Casimir bounds for V₈Cr₂ as a 10-site fragment of the simple cubic lattice

Sites 1…7, 10 are V⁴⁺ (s = 1/2); sites 8, 9 are Cr³⁺ (s = 3/2). H = Σ J Sᵢ·Sⱼ over 14 bonds (model values, cm⁻¹):
J = 100 on 1–4, 2–5, 3–4, 3–5, 3–7, 4–6, 5–6, 6–10
J = 10 on 4–8, 5–9, 7–8, 7–9, 8–10, 9–10
Bound E₀, the lowest of its 4096 energies, by splitting H into solvable pieces.

Bounds are rounded outwards (lower ones down, upper ones up). Gaps, the slack and its shares come from the printed numbers.

If H is a sum of pieces, E₀ is at least the sum of their lowest eigenvalues. S(A) sums the spins on the sites A, so S(A)² = Σ s(s+1) + 2Σ Sᵢ·Sⱼ. Two such spins of sizes a and b, coupled to c (written a ⊗ b → c), have S(A)·S(B) = [c(c+1) − a(a+1) − b(b+1)]/2. Images are under the 4 symmetries generated by (1 2)(4 5)(8 9) and (3 6)(7 10).

Minimizing each bond, E₀ ≥ −8×100×(1/2)×(1/2 + 1) − 6×10×(1/2)×(3/2 + 1) = −675. That would need S₄·S(1,3,6,8) = −3×0.75 − 1.25 = −3.5, below its minimum −2.

A star is a site with some of its neighbours. A linear program shares the couplings among stars:
  10 S₄·S(1,3,6,8) ≥ −10×(1/2)×(3 + 1) = −20; likewise S₅·S(2,3,6,9)
  10 S₇·S(3,8,9) ≥ −10×(1/2)×(7/2 + 1) = −22.5; likewise S₁₀·S(6,8,9)
  45 S₃·S(4,7) ≥ −45×(1/2)×(1 + 1) = −45; likewise S₃·S(5,7), S₆·S(4,10) and S₆·S(5,10)
  45 S₄·S(1,3) ≥ −45×(1/2)×(1 + 1) = −45; likewise S₄·S(1,6), S₅·S(2,3) and S₅·S(2,6)
Pairs in several pieces get their full J: 2×45 + 10 = 100 on 1–4, 3–4, 3–7 (and pairs equivalent by symmetry). So E₀ ≥ −2×20 − 2×22.5 − 4×45 − 4×45 = −445. Bicliques such as S(3,6)·S(4,5) gain nothing.

Any state's mean energy bounds E₀ from above. A collinear state with 4, 5, 7, 10 down satisfies every bond and gives −8×25 − 6×7.5 = −245. In a coupled state Sᵢ acts as gᵢS(A) (projection theorem), with g = 1 at first. Joining A to B adds the energy K times the product S(A)·S(B), where K = Σ J gᵢgⱼ over the bonds between them:
  Align S(1,2,8,9) to 4: g = 1/8 for s = 1/2 and 3/8 for s = 3/2.
  Align S(4,5,10) to 3/2: g = 1/3.
  S(4,5,10) with S₆, 3/2 ⊗ 1/2 → 1: product (2 − 3.75 − 0.75)/2 = −1.25, K = 3×100×(1/3) = 100, energy −125; g scales by (3.75 − 1.25)/2 = 5/4 and −1/4.
  S(4,5,6,10) with S₇, 1 ⊗ 1/2 → 3/2: product (3.75 − 2 − 0.75)/2 = 0.5, K = 0, energy 0; g scales by (2 + 0.5)/3.75 = 2/3 and 1/3.
  S₃ with S(4,5,6,7,10), 1/2 ⊗ 3/2 → 1: product (2 − 0.75 − 3.75)/2 = −1.25, K = 2×100×(5/18) + 100×(1/3) = 800/9, energy −1000/9; g scales by (0.75 − 1.25)/2 = −1/4 and 5/4.
  S(1,2,8,9) with S(3…7,10), 4 ⊗ 1 → 3: product (12 − 20 − 2)/2 = −5, K = 2×100×(1/8)×(25/72) + 4×10×(25/72)×(3/8) + 2×10×(3/8)×(5/12) = 1225/72, energy −6125/72.
So E₀ ≤ −125 − 1000/9 − 6125/72 = −23125/72, with S = 3.

method | certified E₀ | relative gap to −367.32
14 bonds | ≥ −675.00 | 84%
+ 46 stars | ≥ −445.00 | 21%
+ 6 bicliques | ≥ −445.00 | 21%
+ mixtures of S(A)², S(B)², S(A)·S(B) (0.2 s) | ≥ −445.00 | 21%
SDP, ⟨O†O⟩ ≥ 0 for O linear in the spins (19 moments, <0.1 s) | ≥ −700.63 | 91%
SDP, O quadratic (236 moments, 0.1 s) | ≥ −369.93 | 0.71%
collinear | ≤ −245.00 | 33%
coupled | ≤ −321.18 | 13%
diagonalization (blocks ≤ 201, <0.1 s) | −367.33 to −367.32 | 0

Uncertified ⟨Sᵢ·Sⱼ⟩, averaged over images, in the ground state (coupled state in brackets): −0.55 (−0.22) on 1–4, −0.29 (−0.38) on 3–4, −0.54 (−0.42) on 3–7, −0.48 (−0.65) on 4–8, −0.62 (−0.72) on 7–8. The last split's slack, −367.32 + 445 = 77.68, divides among its pieces by how far their means in that state (from unrounded correlations) exceed their minima:
piece | mean | minimum | share with images
45 S₃·S(4,7) | −37.1 | −45 | 41%
45 S₄·S(1,3) | −37.76 | −45 | 37%
10 S₇·S(3,8,9) | −17.9 | −22.5 | 12%
10 S₄·S(1,3,6,8) | −16.1 | −20 | 10%

Diagonalization finds S = 3 for the ground state. It puts other total spins, led by 2, above −358.78, so at least 8.54 cm⁻¹ higher.